Moment hierarchy for the spin-1/2 XXZ model on the Pt₃O₄ net, Δ = 0.5

Spins 1/2 with Pauli matrices X, Y, Z sit on the infinite Pt₃O₄ net (four- and three-coordinated sites). Its 3D cell has 14 sites (A1 to A6, B1 to B8), and B2(0,1,0) is B2 shifted by (0,1,0) cells. Each cell's 24 bonds are equivalent, with J = 1: A1–B1, A1–B2, A1–B3, A1–B4, A2–B2(0,1,0), A2–B3, A2–B6, A2–B8(0,1,0), A3–B1(0,−1,0), A3–B4, A3–B5, A3–B7, A4–B5, A4–B6, A4–B7(0,1,0), A4–B8, A5–B2, A5–B4(0,0,1), A5–B5(1,0,1), A5–B8(1,0,0), A6–B1, A6–B3(0,0,−1), A6–B6(1,0,−1), A6–B7(1,1,0).
H = Σ J (XᵢXⱼ + YᵢYⱼ + Δ ZᵢZⱼ) counts each bond once, with Δ = 0.5. Bound the ground-state energy per site, e.

Bounds and proved ranges are rounded outwards (lower ends down, upper ends up). Gaps and percentages come from the printed numbers.

Let t be the mean of ⟨XX + YY⟩ over the bonds and z that of ⟨ZZ⟩ over the bonds. Then e = (12/7)t + (6/7)z. Averaged over spin rotations about z, a bond has ⟨XX⟩ = ⟨YY⟩ = t/2. Squares give a first bound. Products are symmetrized, so that anticommuting strings cancel, and a string outside H is bounded by ±1.
Call A1 site 0 and B1, B2, B3, B4 sites 1 to 4, with T₁ = X₀X₁+X₀X₂+X₀X₃+X₀X₄+Y₀Y₁+Y₀Y₂+Y₀Y₃+Y₀Y₄ and T₂ = Z₀Z₁+Z₀Z₂+Z₀Z₃+Z₀Z₄. For V = 7 + T₁ + 0.6 T₂,
  0 ≤ V² = 49 + 14T₁ + 8.4 T₂ + T₁² + 1.2 T₁T₂ + 0.36 T₂².
On average T₁ = 4t, T₂ = 4z, T₁² ≤ 32 − 8z, T₁T₂ = −4t and T₂² ≤ 16, so 51.2 t + 25.6 z ≥ −86.76.
Multiplying by 0.03348 gives e ≥ −2.90473 + R, with the remainder R = 0.00011 t + 0.00006 z (rounded away from zero). Since t ≥ −2 and z ≥ −1, R ≥ −0.00028. So e ≥ −2.9051.

Any state bounds e from above. These repeat a unit along the given cell vectors, perhaps with commuting or disjoint gates on top, so that interval arithmetic can evaluate them on the infinite lattice.
optimized unit | repeated by | e ≤
14 unentangled spins | (1,0,0) (0,1,0) (0,0,1) | −1.7142
14 spins with 24 commuting gates exp(−iθSᶻSᶻ), one a bond, in local axes | (1,0,0) (0,1,0) (0,0,1) | −2.0553
one 16-site and one 12-site cluster | (1,0,0) (0,1,1) (0,1,−1) | −1.9388
one 16-site and one 12-site cluster joined by four 4-site and four 3-site gates | (1,0,0) (0,1,1) (0,1,−1) | −2.0543

The matrix ⟨P†Q⟩ over any list of operators is positive semidefinite in every state. A ground state averaged over symmetries keeps its energy, so entries can be equated under translations and 48 point operations, and many vanish or coincide by spin symmetries and time reversal. Optimizing over the remaining entries, or moments, is a semidefinite program, whose dual certificate is verified in interval arithmetic. Lists are centred on A1 and B1, with 1 included, and reach is the sum of an operator's sites' distances from the centre, in bonds. For example, with A1, B1, B2, B3 as sites 0 to 3, the matrix's real part includes
P \ Q | X₀ | X₁ | X₂ | iZ₀Y₂ | iZ₀Y₃
X₀ | 1 | (1/2)t | (1/2)t | (1/2)t | (1/2)t
X₁ | (1/2)t | 1 | ⟨X₁X₂⟩ | 0 | 0
X₂ | (1/2)t | ⟨X₁X₂⟩ | 1 | −z | 0
iZ₀Y₂ | (1/2)t | 0 | −z | 1 | ⟨Y₂Y₃⟩
iZ₀Y₃ | (1/2)t | 0 | 0 | ⟨Y₂Y₃⟩ | 1

rung | operators added (how many at each centre) | moments | e ≥ | relative gap to −2.0553 | uncertified t, z | seconds
1 | X, Y, Z to reach 1 (15+12); H's own bond strings to reach 1 (12+9) | 8 | −2.3884 | 16% | −1.21, −0.37 | <0.1
2 | X, Y, Z to reach 3 (111+93); H's own bond strings to reach 5 (108+90) | 392 | −2.3884 | 16% | −1.21, −0.37 | 0.3
3 | other Pauli strings on bonds to reach 3 (72+72) | 469 | −2.2104 | 7.5% | −1.14, −0.30 | 0.5
4 | products of spins two steps apart to reach 2 (126+108) | 997 | −2.1756 | 5.9% | −1.13, −0.28 | 1
5 | three-spin products to reach 2 (162+81) | 1129 | −2.1666 | 5.4% | −1.12, −0.28 | 2
6 | X, Y, Z to reach 5 (417+363); other Pauli strings on bonds to reach 5 (216+180); three-spin products to reach 3 (378+324) | 4191 | −2.1316 | 3.7% | −1.11, −0.28 | 36
Three-spin products live on connected triples.

Starting from rung 5's −2.1666, each group of operators is either dropped or extended by one shell, and the extensions' gains were used to choose rung 6:
operators | e ≥ if dropped | next reach (how many) | moments | e ≥ if extended
X, Y, Z | −2.1919 | 4 (213+210) | 1746 | −2.1536
H's own bond strings | −2.1683 | 7 (252+252) | 2033 | −2.1628
other Pauli strings on bonds | −2.1818 | 5 (216+180) | 1698 | −2.1505
products of spins two steps apart | −2.1883 | 4 (378+351) | 3105 | −2.1507
three-spin products | −2.1756 | 3 (378+324) | 1485 | −2.1560
Dropping X, Y, Z costs most, 0.0253 or 23% of that rung's gap. Of the extensions that were run, that of other Pauli strings on bonds gains most, 0.0161 or 14% of that rung's gap.

Rung 6 raises the −2.9051 worked out above to −2.1316, with a separate certificate that isn't printed. So −2.1316 ≤ e ≤ −2.0553, which is 0.3411 to 0.4174 below the unentangled state's −1.7142. Quantum Monte Carlo on 896 sites at temperature 1/10 gives an uncertified −2.0860 ± 0.0006, 60% of the way from the lower bound to the upper. Minimizing and maximizing a mean under rung 5 and e ≤ −2.0553 bounds it too.
symmetry-averaged mean | rung 6, uncertified | best trial state | proved range
t | −1.105 | −1.083 | −1.140 to −0.966
z | −0.276 | −0.232 | −0.466 to −0.150
XX on A1–A2 (2 steps) | 0.376 | not run | 0.192 to 0.497
XX on A1–B5 (3 steps) | −0.380 | not run | −0.534 to −0.093
XX on A1–B1(0,−1,0) (3 steps) | −0.380 | not run | −0.546 to −0.088
XX on A1–A4 (4 steps) | 0.361 | not run | −0.084 to 0.632
XX on A1–A2(1,0,0) (4 steps) | 0.342 | not run | not run

At other values of Δ, rung 5 and a state with commuting gates, its repeating unit and angles chosen afresh for each row, give these bounds, beside the rung's uncertified means:
Δ | e ≥ | e ≤ | relative gap | t | z | XX on A1–A2
−0.1 | −1.9178 | −1.8482 | 3.8% | −1.14 | −0.20 | 0.46
0.1 | −1.9921 | −1.9094 | 4.3% | −1.14 | −0.23 | 0.44
0.3 | −2.0748 | −1.9789 | 4.8% | −1.13 | −0.25 | 0.41
0.7 | −2.2683 | −2.1374 | 6.1% | −1.10 | −0.31 | 0.35
0.9 | −2.3837 | −2.2240 | 7.2% | −1.06 | −0.37 | 0.30
1.3 | −2.7859 | −2.6877 | 3.7% | −0.66 | −0.74 | 0.10